A Delsarte–Yudin test of the tensor product of simplices with 3, 4 and 4 vertices as a ground state of −ln r on S¹⁷

N = 48 classical particles lie on the unit sphere in ℝ¹⁸, and r is the chord between two. The energy E sums −ln r over all 1128 pairs, and E₀ is its minimum. The candidate is the tensor products of unit vectors to the vertices of regular simplices of 3, 4 and 4 points.

Bounds are rounded outwards (lower ones down, upper ones up). Unlike other decimals, differences from a bound (also as percentages) use its printed value.

Inner products multiply. Changing a factor contributes −1/2, −1/3 and −1/3 respectively, in 2, 3 and 3 ways.

With t = x·y = 1 − r²/2, a pair has f(t) = −½ ln(2 − 2t). The zonal polynomials of S¹⁷ are P₁ = t, P₂ = (18t² − 1)/17, P₃ = (20t³ − 3t)/17, P₄ = (440t⁴ − 120t² + 3)/323, … Decimals are calculated from unrounded values, and then rounded.
t | partners n | f | P₂ | P₃ | P₄
−1/2 | 2 | −0.549306 | 7/34 | −1/17 | 1/646
−1/3 | 6 | −0.490415 | 1/17 | 7/459 | −397/26163
−1/18 | 18 | −0.373607 | −1/18 | 7/729 | 107/13122
1/9 | 9 | −0.287682 | −7/153 | −223/12393 | 10403/2119203
1/6 | 12 | −0.255413 | −1/34 | −11/459 | 1/52326
So E/N = ½ Σ n f = −8.21006. The candidate's structure factors S_k = 1 + Σ n P_k are S₁ = 0, S₂ = 0, S₃ = 320/459, S₄ = 28864/26163, so it's a 2-design. Any configuration's S_k are sums of squares, and for h = Σ c_k P_k,
2E/N = 48c₀ − h(1) + Σ n (f − h) + Σ_(k≥1) c_k S_k.
A bound needs h ≤ f and c₁, c₂, … ≥ 0.

In an ideal 3-design, the 47 partners would have Σt = −1, Σt² = 5/3, Σt³ = −1. Gauss quadrature puts them at the roots of 87t² + 51t − 2, that is at −0.6231, 0.0369, with weights 4.14, 42.86. Let h touch f nearby. The divided differences of f at −2/3, −2/3, 0, 0 are
order 0: −0.601986, −0.601986, −0.346574, −0.346574
order 1: 0.3, 0.383119, 0.5
order 2: 0.124679, 0.175321
order 3: 0.0759635
Newton's products expand as
t + 2/3 = 2/3 + P₁
(t + 2/3)² = 1/2 + (4/3) P₁ + (17/18) P₂
(t + 2/3)²t = 2/27 + (107/180) P₁ + (34/27) P₂ + (17/20) P₃
So h = −0.33402 + 0.511395 P₁ + 0.21341 P₂ + 0.064569 P₃. The slack f − h = (t + 2/3)²t² f⁽⁴⁾(ξ)/24 is nonnegative, like every derivative of f. Hence E₀/N ≥ (48c₀ − h(1))/2 ≈ (48 × (−0.33402) − 0.45535)/2, and
−8.2442 ≤ E₀/N ≤ −8.2100.

These bounds differ by 0.0342, which is 8.1% of the 0.421 saved over random positions. Of the slack, 0.8% comes from t = −1/2, 4.7% from t = −1/3, 1.6% from t = −1/18, 5.8% from t = 1/9, 21.1% from t = 1/6 and 66.0% from S₃. The candidate is not a ground state: numerical descent reaches a verified E/N ≤ −8.2349, which is below the candidate's E/N by 0.0248, or 73% of the gap. So −8.2442 ≤ E₀/N ≤ −8.2349.

Lower degrees give −8.40 (degree 1, contacts at −0.021) and −8.267 (degree 2, contacts at −1, 0.014).